Temple's bound with a proved gap for a 10-site piece of the triangular lattice in the Hubbard model

The sites, with one orbital each, lie on a triangular grid:

       1
 2   3   4   5   6
       7   8   9
            10

The 16 nearest-neighbour bonds are 2–3–4–5–6, 7–8–9–10, 1–3, 1–4, 3–7, 4–7, 4–8, 5–8, 5–9, 6–9 and 8–10. The Hamiltonian is H = −t Σ hᵢⱼ + U Σ nᵢ↑nᵢ↓, where hᵢⱼ = Σσ (c†ᵢσ cⱼσ + h.c.) hops along a bond. Here t = −1 and U = 0.5, so energies are in units of |t|.

With eight electrons and total spin 0, this finite lattice model has 13,860 multiplets, with energies E₀ ≤ E₁ ≤ …. We bound E₀ from both sides, using only products of the Hamiltonian with vectors.

Bounds are rounded outwards: lower ones (including Temple's ρ) down, and upper ones (the mean energies) up. Differences and percentages come from the printed numbers.

Temple's inequality says that a state with mean energy m and variance σ² gives E₀ ≥ m − σ²/(ρ − m), provided that m < ρ ≤ E₁. It follows from ⟨(H − E₀)(H − ρ)⟩ ≥ 0. A Ritz value for E₁ is an upper bound, so it can't serve as ρ. But the repulsion is positive, so no level Eⱼ falls as U grows, and at U = 0 all are known. The one-electron levels are −2.0538, −1.8842, −1.5020, −1.3867, −0.4931, 0.0811, 0.4834, 0.7549, 2.2943 and 3.7062. Listing their occupations from the lowest up, the free singlets begin:

level | occupations | energy
E₀ | 2222 | −13.6534
E₁ | 22211 | −12.7598
E₂ | 22121 | −12.6445
E₃ | 21221 | −12.2623
E₄ | 222101 | −12.1856
E₅ | 12221 | −12.0927

The free E₁ gives ρ = −12.760, but at U = 0.5 the best trial state has m = −12.808213, which leaves little room. So start from E₃ ≥ −12.263 and raise U in steps, with the start and the steps planned from the numerical low spectrum up to the final U. Eⱼ ≥ x means that at most j levels lie below x, so finding i of them in a window under x leaves at most j − i below the window, there and at all larger U. Residuals verify each value to 10⁻⁴ (0.08 s in all, without the planning).

U | known | eigenvalues found below that | conclusion
0.2 | E₃ ≥ −12.263 | −12.2961 | E₂ ≥ −12.297
0.25 | E₂ ≥ −12.297 | −12.3461 | E₁ ≥ −12.347

So ρ = −12.347 is valid at U = 0.5, whereas such a chain from E₂ is estimated to end near −12.68. The trial states are Lanczos vectors grown from the free ground singlet, which has Σ⟨nᵢ↑nᵢ↓⟩ = 0.089 + 0.031 + 0.259 + 0.293 + 0.167 + 0.100 + 0.070 + 0.283 + 0.328 + 0.145 = 1.765, and so m ≈ −13.6534 + 0.5×1.765. The tridiagonal matrix begins with −12.77, −6.76, −5.56, −4.64, −1.43 on its diagonal and 0.42, 2.67, 3.01, 4.17 beside it. Lehmann's bound is Temple's for the vector of the same Krylov space that makes it highest. Widths are shares of the 0.0382 that m gains in all.

Lanczos steps | m ≥ E₀ | σ² | ρ − m | Temple | width | Lehmann | width
0 | −12.770 | 0.180 | 0.423 | −13.20 | 1126% | −13.20 | 1126%
1 | −12.800 | 0.0349 | 0.453 | −12.878 | 204% | −12.865 | 170%
2 | −12.806 | 0.00857 | 0.459 | −12.825 | 50% | −12.821 | 39%
3 | −12.8075 | 0.00335 | 0.4605 | −12.8148 | 19% | −12.8122 | 12%
4 | −12.80789 | 0.00135 | 0.46089 | −12.8109 | 7.9% | −12.8097 | 4.7%
6 | −12.808137 | 0.000280 | 0.461137 | −12.80875 | 1.6% | −12.80845 | 0.82%
8 | −12.808188 | 0.000092 | 0.461188 | −12.80839 | 0.53% | −12.808270 | 0.21%
10 | −12.8082074 | 0.00003903 | 0.4612074 | −12.808293 | 0.22% | −12.808235 | 0.072%
12 | −12.808213 | 0.0000079 | 0.461213 | −12.808231 | 0.047% | −12.808221 | 0.021%

Taking E₀ ≈ −12.808213, after no steps the upper bound is off by 0.038 and Temple's by 0.39. The inequality allows the admixed states to sit at ρ, 0.461 above E₀, while their typical excitation energy σ²/(m − E₀) is 0.180/0.038 ≈ 4.7. The numerical E₁ ≈ −11.955 in place of ρ would narrow Temple's last bracket by a factor of 1.85. Temple's last bound is −12.808231, and Lehmann's best gives −12.808221 ≤ E₀ ≤ −12.808213. This singlet is nondegenerate, with the next at least 0.461213 higher.